Ground-state bootstrap of two planar rotors with chiral coupling

The angles φⱼ have period 2π, and nⱼ = −i ∂/∂φⱼ has no cut-off. H = 0.5n₁² + n₂² + V, with
  V = 2 cos 2φ₁ + 6 sin(φ₁ − φ₂) + 2 cos 2φ₂.
Bound the ground energy E₀ on both sides.

Bounds are rounded outwards (lower ones down, upper ones up). Gaps and growth factors come from the printed numbers.

The ground state is invariant under (φ₁, φ₂) → (−φ₁, −φ₂ + π) and (φ₁, φ₂) → (φ₁ + π, φ₂ + π). For an angle θ, write i[H, θ] = 2κm with [θ, m] = i, and V′ = i[m, V]. The stationarity of m sin tθ is the recursion 2κt⟨m cos tθ m⟩ = ⟨V′ sin tθ⟩ − ½κt³⟨cos tθ⟩. For instance, at t = 1:
  θ = 2φ₁: κ = 2, m = 0.5n₁, V′ = −2 sin 2φ₁ + 3 cos(φ₁ − φ₂)
    ⟨m cos θ m⟩ = −0.25 − 0.25⟨cos 2φ₁⟩ + 0.375⟨sin(φ₁ + φ₂)⟩ + 0.25⟨cos 4φ₁⟩ + 0.375⟨sin(3φ₁ − φ₂)⟩
  θ = φ₁ − φ₂: κ = 1.5, m = (n₁ − 2n₂)/3, V′ = (−4 sin 2φ₁ + 18 cos(φ₁ − φ₂) + 8 sin 2φ₂)/3
    ⟨m cos θ m⟩ = (−24⟨cos(φ₁ + φ₂)⟩ − 9⟨cos(φ₁ − φ₂)⟩ + 8⟨cos(3φ₁ − φ₂)⟩ + 36⟨sin(2φ₁ − 2φ₂)⟩ + 16⟨cos(φ₁ − 3φ₂)⟩)/36
  θ = 2φ₂: κ = 4, m = 0.5n₂, V′ = −3 cos(φ₁ − φ₂) − 2 sin 2φ₂
    ⟨m cos θ m⟩ = (−2 − 3⟨sin(φ₁ + φ₂)⟩ − 4⟨cos 2φ₂⟩ + 3⟨sin(φ₁ − 3φ₂)⟩ + 2⟨cos 4φ₂⟩)/16

For a real periodic F, H is the local energy ε = (H exp F)/exp F plus a positive form in the operators ∂ⱼ − ∂ⱼF. Take
  F = −0.4 cos 2φ₁ − 1.22 sin(φ₁ − φ₂) − 0.26 cos 2φ₂
  ∂₁F = 0.8 sin 2φ₁ − 1.22 cos(φ₁ − φ₂)
  ∂₂F = 1.22 cos(φ₁ − φ₂) + 0.52 sin 2φ₂
  ε = −1.4115 + 1.2 cos 2φ₁ − 0.1464 sin(φ₁ + φ₂) + 4.17 sin(φ₁ − φ₂) + 0.96 cos 2φ₂ + 0.16 cos 4φ₁ + 0.488 sin(3φ₁ − φ₂) − 1.1163 cos(2φ₁ − 2φ₂) + 0.6344 sin(φ₁ − 3φ₂) + 0.1352 cos 4φ₂
A sum of squares proves ε ≥ −4.84, so E₀ ≥ −4.84. With more harmonics,
  F = −0.47 cos 2φ₁ − 1.46 sin(φ₁ − φ₂) − 0.31 cos 2φ₂ − 0.02 sin(3φ₁ − φ₂) + 0.04 cos(2φ₁ − 2φ₂) − 0.03 sin(φ₁ − 3φ₂)
  ε = −2.021975 + 1.0366 cos 2φ₁ − 0.2234 sin(φ₁ + φ₂) + 3.5508 sin(φ₁ − φ₂) + 0.6443 cos 2φ₂ + 0.2209 cos 4φ₁ − 0.0124 sin(3φ₁ + φ₂) + 0.5762 sin(3φ₁ − φ₂) − 0.0027 cos(2φ₁ + 2φ₂) − 1.3587 cos(2φ₁ − 2φ₂) + 0.0141 sin(φ₁ + 3φ₂) + 0.6202 sin(φ₁ − 3φ₂) + 0.1922 cos 4φ₂ + 0.0282 sin(5φ₁ − φ₂) − 0.1106 cos(4φ₁ − 2φ₂) − 0.1487 sin(3φ₁ − 3φ₂) − 0.2029 cos(2φ₁ − 4φ₂) + 0.0558 sin(φ₁ − 5φ₂) − 0.0011 cos(6φ₁ − 2φ₂) − 0.004 sin(5φ₁ − 3φ₂) + 0.0021 cos(4φ₁ − 4φ₂) − 0.0084 sin(3φ₁ − 5φ₂) − 0.004275 cos(2φ₁ − 6φ₂)
Now ε ≥ −4.72, so E₀ ≥ −4.72.

At level L, an operator O combines products of up to L of V's exponentials, and of up to L − 1 with one nⱼ. Every state has ⟨O†O⟩ ≥ 0, and the ground state is stationary and has ⟨O†[H, O]⟩ ≥ 0 too. The least and greatest ⟨H⟩ that they allow bound E₀, by exactly checked semidefinite duals. The gap is from the lower bound to the best trial energy, relative to the zero-point energy, E₀ − min V ≈ 2.78.

L | operators | lower, from ⟨O†O⟩ alone | lower | upper | gap | seconds
1 | 9 | −4.80 | −4.67 | none | 0.087 | 0.08
2 | 35 | −4.444 | −4.4306 | −3.42 | 0.0013 | 0.5
3 | 85 | −4.4289 | −4.427151 | −4.11 | 2.4×10⁻⁵ | 6

Trial states give E₀ ≤ −3.88 (a product state) and E₀ ≤ −4.427085 (all |nⱼ| ≤ 15). With constraints left out at level 2:

restriction | lower | distance from the best trial energy grows by
no exponential multiplies an nⱼ | −4.465 | ×11
only multiples of one term's angle | −4.4367 | ×2.7
⟨O†[H, O]⟩ ≥ 0 only at level 1, stationarity kept | −4.441 | ×4.0
no new operator uses 2φ₁ | −4.464 | ×11
no new operator uses 2φ₂ | −4.450 | ×6.5

The constraints bound other means too. The last two columns are uncertified.

mean of | certified at level 2, with ⟨H⟩ ≤ the trial energy | an optimum of ⟨O†O⟩ ≥ 0 at level 1 | product state
sin(φ₁ − φ₂) | [−0.7706, −0.7646] | −0.76 | −0.69
cos 2φ₁ | [−0.408, −0.344] | −0.41 | −0.49
cos 2φ₂ | [−0.104, −0.060] | −0.20 | −0.10
n₁² | [0.91, 1.02] | 0.82 | 1.40
n₁n₂ | [−0.563, −0.542] | −0.47 | 0 within 10⁻⁴
n₂² | [0.598, 0.630] | 0.56 | 0.75

The harmonic approximation min V + ½Σω, with min V ≈ −7.211 and ω ≈ 2.38, 4.76, gives −3.641, which is provably too high.